Inner projections for two particles on a sphere, with van der Waals repulsion

Two spin-½ fermions on the surface of a sphere in ℝ³ have H = −½(∇₁² + ∇₂²) + V, with V = 5/r⁶ along the chord r, for unit radius. E is the second level of symmetry ³D°, whose states are functions of r times (x₁y₂ − x₂y₁)(z₁ + z₂) + (x₁z₂ − x₂z₁)(y₁ + y₂).

Bounds are rounded outwards (lower ones down, upper ones up). Gaps come from the printed numbers.

Write the state as f(r) times the free state with orbital momenta 1 and 2. On f, H = 4 + K + V, and means ⟨…⟩ have the weight r³(4 − r²)² on [0, 2]. Here Krᵏ = ¼k(k + 8) rᵏ − k(k + 2) rᵏ⁻², so Kr = −3/r + (9/4)r, Kr² = −8 + 5r² and Kr³ = −15r + (33/4)r³. Its levels are 0, 5, 12, 21, … ⟨Krᵏ⟩ = 0 and ⟨r⟩ = 128/105 give ⟨r⁻¹⟩ = 32/35, ⟨r²⟩ = 8/5, ⟨r³⟩ = 512/231, ⟨r⁴⟩ = 16/5, ⟨r⁵⟩ = 2048/429, ⟨r⁶⟩ = 256/35, ⟨r⁷⟩ = 8192/715, ⟨r⁸⟩ = 128/7, ⟨r⁹⟩ = 32768/1105, ⟨r¹⁰⟩ = 1024/21, ⟨r¹¹⟩ = 131072/1615 and ⟨r¹²⟩ = 2048/15.

Schwarz's inequality gives V ≥ |g⟩⟨g|/⟨g²/V⟩ for any g. Choosing g = (K − ε)f makes this weaker repulsion solvable: it lifts as many of K's levels above ε as the quadratic form G = ⟨fg⟩ + ⟨g²/V⟩ has negative directions. Try f = 1 − (5/8)r², with Kf = 5 − (25/8)r² and 1/V = r⁶/5:
⟨f²⟩ = ⟨1 − (5/4)r² + (25/64)r⁴⟩ = 1 − 2 + 5/4 = 1/4
⟨r⁶f²⟩ = ⟨r⁶ − (5/4)r⁸ + (25/64)r¹⁰⟩ = 256/35 − 160/7 + 400/21 = 368/105.
So G = (368/525)(ε − 5)² − (1/4)(ε − 5), negative from 5.000 to 5.357. Hence E − 4 ≥ 5.356.

At ε = 9.823, one of two levels must be lifted:
f = 1 − 10.967r + 22.872r² − 10.594r³
g = 32.901/r − 192.799 + 241.963091r − 110.311656r² + 16.664362r³
⟨fg⟩ ≈ −11.4654
⟨g²/V⟩ ≈ 11.4622.
G ≈ −0.0032 < 0, so E − 4 ≥ 9.823. Bazley's projection on 2, 3, 4, 8 and 16 of K's eigenfunctions gives 6.370, 9.402, 9.765, 9.902 and 9.918053.

Building f from the first n of 1, r, r², …, with Rayleigh–Ritz in r², r³, r⁴, …, encloses E − 4. Gaps are relative to V's shift of this level, about 4.92.
n | lower | upper | gap | time
3 | 7.86 | 10.17 | 47% | 10 ms
4 | 9.82 | 10.17 | 7.1% | 20 ms
6 | 9.872 | 9.942 | 1.4% | 30 ms
8 | 9.914 | 9.925 | 0.22% | 40 ms
12 | 9.91771 | 9.91843 | 0.015% | 70 ms
16 | 9.918102 | 9.918173 | 0.0014% | 0.11 s
24 | 9.91813787 | 9.91813826 | 7.9×10⁻⁶% | 0.26 s
So 13.91813787 ≤ E ≤ 13.91813826.